Local energies for the Bose–Hubbard model on an open chain of four sites

The bonds ⟨ij⟩ are 1–2, 2–3, 3–4. N bosons have H = −Σ t(bᵢ†bⱼ + bⱼ†bᵢ) + Σ U nᵢ(nᵢ − 1)/2. Enclose the lowest eigenvalue E₀ for
  (a) N = 2; t = 1; U = −1
  (b) N = 2; t = 2 on 2–3 and 1 elsewhere; U = 2
  (c) N = 2; t = 3; U = 8

Bounds are rounded outwards (lower ones down, upper ones up). Percentages come from the rounded numbers as printed.

(a) Use the symmetric wavefunction ψ of the N positions, labelled by the sites' occupations. A hop from a site with n bosons then carries a factor n. No off-diagonal element is positive, so by Perron–Frobenius some ground state is nonnegative and has every symmetry. Up to the site permutation (1 4)(2 3), the amplitudes (with their weights) are ψ₁ on 2000 (2), ψ₂ on 1100 (4), ψ₃ on 1010 (4), ψ₄ on 1001 (2), ψ₅ on 0200 (2), ψ₆ on 0110 (2). The weight w counts the configurations that share an amplitude, times N!/Π nᵢ!. H is symmetric for the squared norm Σ wψ², and ⟨H⟩ = Σ wψ(Hψ)/Σ wψ². On the amplitudes, H acts as
  (Hψ)₁ = −ψ₁ − 2ψ₂
  (Hψ)₂ = −ψ₁ − ψ₃ − ψ₅
  (Hψ)₃ = −ψ₂ − ψ₄ − ψ₆
  (Hψ)₄ = −2ψ₃
  (Hψ)₅ = −2ψ₂ − ψ₅ − 2ψ₆
  (Hψ)₆ = −2ψ₃ − 2ψ₅
The row sums are −3, −3, −3, −2, −5, −4, so E₀ ≥ −5 (Gershgorin).

For any positive ψ, the lowest level is a weighted average of the entry-by-entry ratios Hψ/ψ, as the overlap of ψ with that nonnegative ground state shows. So the least ratio is a lower bound (Barta), while ⟨H⟩ is an upper bound. ψ = (1, 1, 1, 1, 2, 2) gives Hψ = (−3, −4, −4, −2, −8, −6), with ratios −3, −4, −4, −2, −4, −3. The least gives E₀ ≥ −4, and ⟨H⟩ = (−6 − 16 − 16 − 4 − 32 − 24)/(2 + 4 + 4 + 2 + 8 + 8) = −7/2 = −3.5.

ψ = (6, 8, 7, 4, 15, 12) gives Hψ = (−22, −28, −24, −14, −55, −44), with ratios of about −3.67, −3.5, −3.43, −3.5, −3.67, −3.67. The least gives E₀ ≥ −11/3 ≥ −3.6667, and ⟨H⟩ = (−264 − 896 − 672 − 112 − 1650 − 1056)/(72 + 256 + 196 + 32 + 450 + 288) = −2325/647 ≤ −3.5935.

ψ = (25, 32, 27, 15, 63, 50) gives Hψ = (−89, −115, −97, −54, −227, −180), with ratios of about −3.56, −3.59, −3.59, −3.6, −3.60, −3.6. The least gives E₀ ≥ −227/63 ≥ −3.6032, and ⟨H⟩ = (−4450 − 14720 − 10476 − 1620 − 28602 − 18000)/(1250 + 4096 + 2916 + 450 + 7938 + 5000) ≤ −3.5966.

Hence −3.6032 ≤ E₀ ≤ −3.5966, a gap of 0.25% of the trial energy's depth below the best unsymmetrized configuration (at −1). Numerically (uncertified) E₀ ≈ −3.59672, so the lower bound has 98% of the slack.

(b) Now
  (Hψ)₁ = 2ψ₁ − 2ψ₂
  (Hψ)₂ = −ψ₁ − 2ψ₃ − ψ₅
  (Hψ)₃ = −2ψ₂ − ψ₄ − ψ₆
  (Hψ)₄ = −2ψ₃
  (Hψ)₅ = −2ψ₂ + 2ψ₅ − 4ψ₆
  (Hψ)₆ = −2ψ₃ − 4ψ₅
The row sums are 0, −4, −4, −2, −4, −6, so E₀ ≥ −6.

ψ = (1, 3, 3, 2, 4, 5) gives Hψ = (−4, −11, −13, −6, −18, −22), with ratios of about −4, −3.67, −4.33, −3, −4.5, −4.4. The least gives E₀ ≥ −9/2 = −4.5, and ⟨H⟩ = (−8 − 132 − 156 − 24 − 144 − 220)/(2 + 36 + 36 + 8 + 32 + 50) = −171/41 ≤ −4.1707.

ψ = (3, 9, 10, 5, 15, 19) gives Hψ = (−12, −38, −42, −20, −64, −80), with ratios of about −4, −4.22, −4.2, −4, −4.27, −4.21. The least gives E₀ ≥ −64/15 ≥ −4.2667, and ⟨H⟩ = (−72 − 1368 − 1680 − 200 − 1920 − 3040)/(18 + 324 + 400 + 50 + 450 + 722) = −2070/491 ≤ −4.2158.

ψ = (7, 21, 23, 11, 35, 44) gives Hψ = (−28, −88, −97, −46, −148, −186), with ratios of about −4, −4.19, −4.22, −4.18, −4.23, −4.23. The least gives E₀ ≥ −148/35 ≥ −4.2286, and ⟨H⟩ = (−392 − 7392 − 8924 − 1012 − 10360 − 16368)/(98 + 1764 + 2116 + 242 + 2450 + 3872) = −7408/1757 ≤ −4.2162.

Hence −4.2286 ≤ E₀ ≤ −4.2162, a gap of 0.29% of the trial energy's depth below the best unsymmetrized configuration (at 0). Numerically E₀ ≈ −4.2164, so the lower bound has 98% of the slack.

(c) Now
  (Hψ)₁ = 8ψ₁ − 6ψ₂
  (Hψ)₂ = −3ψ₁ − 3ψ₃ − 3ψ₅
  (Hψ)₃ = −3ψ₂ − 3ψ₄ − 3ψ₆
  (Hψ)₄ = −6ψ₃
  (Hψ)₅ = −6ψ₂ + 8ψ₅ − 6ψ₆
  (Hψ)₆ = −6ψ₃ − 6ψ₅
The row sums are 2, −9, −9, −6, −4, −12, so E₀ ≥ −12.

ψ = (2, 3, 3, 2, 3, 4) gives Hψ = (−2, −24, −27, −18, −18, −36), with ratios −1, −8, −9, −9, −6, −9. The least gives E₀ ≥ −9, and ⟨H⟩ = (−8 − 288 − 324 − 72 − 108 − 288)/(8 + 36 + 36 + 8 + 18 + 32) = −544/69 ≤ −7.8840.

ψ = (4, 9, 12, 9, 9, 15) gives Hψ = (−22, −75, −99, −72, −72, −126), with ratios of about −5.5, −8.33, −8.25, −8, −8, −8.4. The least gives E₀ ≥ −42/5 = −8.4, and ⟨H⟩ = (−176 − 2700 − 4752 − 1296 − 1296 − 3780)/(32 + 324 + 576 + 162 + 162 + 450) = −7000/853 ≤ −8.2063.

ψ = (17, 44, 59, 43, 44, 75) gives Hψ = (−128, −360, −486, −354, −362, −618), with ratios of about −7.53, −8.18, −8.24, −8.23, −8.23, −8.24. The least gives E₀ ≥ −8.24, and ⟨H⟩ = (−4352 − 63360 − 114696 − 30444 − 31856 − 92700)/(578 + 7744 + 13924 + 3698 + 3872 + 11250) ≤ −8.2162.

Hence −8.24 ≤ E₀ ≤ −8.2162, a gap of 0.29% of the trial energy's depth below the best unsymmetrized configuration (at 0). Numerically E₀ ≈ −8.2169, so the lower bound has 97% of the slack.